Making a bootstrap see the offset charge of a Cooper-pair box with Josephson energy −8 cos φ + 0.25 sin 2φ + cos 3φ

An island has H = 4(n − g)² + V in units of e²/2C, with V = −8 cos φ + 0.25 sin 2φ + cos 3φ and offset charge g = 0.2. The phase has period 2π, and n = −i d/dφ counts Cooper pairs, with no cut-off. Bound the ground energy E₀.

Bounds, including those on ε and the shift, are rounded outwards (lower ones down, upper ones up). Gaps and percentages come from the printed numbers.

The charging energy is 4n² − 1.6n + 0.16. With u = exp(iφ), n − g has the same commutators as n, so squares alone can't prove more than the ground energy at g = 0. But charges are integers, which makes P = n(n − 1) nonnegative.

The bound that ignores the offset is min ε, where ε is the local energy of any exp F at g = 0. Take
  F = 0.84 cos φ − 0.02 sin 2φ − 0.03 cos 3φ
  ∂F = −0.84 sin φ − 0.04 cos 2φ + 0.09 sin 3φ
  ε = −1.4306 − 4.64 cos φ + 0.1488 sin φ + 1.7136 cos 2φ − 0.07 sin 2φ − 0.08 cos 3φ − 0.1344 sin 3φ − 0.3056 cos 4φ + 0.0144 sin 5φ + 0.0162 cos 6φ
A sum of squares proves ε ≥ −4.75, so E₀ ≥ −4.75. With more harmonics,
  F = 1.33 cos φ − 0.03 sin φ − 0.17 cos 2φ − 0.01 sin 2φ + 0.01 cos 3φ
  ε = −3.7734 − 0.8328 cos φ + 0.0248 sin φ + 0.6564 cos 2φ − 0.0732 sin 2φ − 0.4512 cos 3φ − 0.0656 sin 3φ + 0.39 cos 4φ + 0.0236 sin 4φ − 0.0408 cos 5φ − 0.0024 sin 5φ + 0.0018 cos 6φ
Now ε ≥ −4.51, so E₀ ≥ −4.51.

Level L imposes ⟨O†O⟩ ≥ 0 on products of up to L of V's exponentials, or up to L − 1 and one charge, and ⟨O†PO⟩ ≥ 0 on products of up to L − 1. The duals are checked exactly. The gap is the distance to the best upper bound, relative to the shift E₀(g) − E₀(0) ≈ 0.00777.

L | free moments | lower bound without P | with P | gap | seconds
1 | 20 | −4.2536 | −4.2536 | 6.1 | 0.03
2 | 56 | −4.2144 | −4.2073 | 0.14 | 0.3
3 | 92 | −4.2139587 | −4.2061845 | 1.7×10⁻⁴ | 1
4 | 128 | −4.213955831 | −4.2061831668 | 1.0×10⁻⁷ | 5

A trial state with |n| ≤ 30 gives E₀ ≤ −4.2061831660. At g = 0, the last bound without P and a similar trial state put E₀(0) in [−4.213955831, −4.2139558170], so the shift lies in [0.0077726502, 0.0077726650]. At level 2 the heaviest term with P is about 0.38 O†PO, with O ≈ 1 − 0.8i − 0.3u + 0.2iu − 0.5u⁻¹ + 0.4iu⁻¹ + 0.1u² − 0.1iu² + 0.2u⁻² − 0.1iu⁻², rounded to tenths and without any smaller terms.

kept at level 3 (selected cases) | lower bound | part of the full gain
no P | −4.213959 | 0%
only ⟨P⟩ ≥ 0 | −4.213959 | 0%
⟨O†PO⟩ with up to one exponential | −4.206703 | 93.3%
everything | −4.206185 | 100%

The last optimum without P has ⟨n⟩ = g and ⟨n(n − 1)⟩ = 0.24, so ⟨P⟩ ≥ 0 by itself doesn't exclude it.

As the offset varies:

g | E₀, from level 3 and a trial state
0.1 | [−4.2118197, −4.2118138]
0.3 | [−4.19917704, −4.19917701]
0.4 | [−4.19347092, −4.19347090]
0.5 | [−4.19128230, −4.19128228]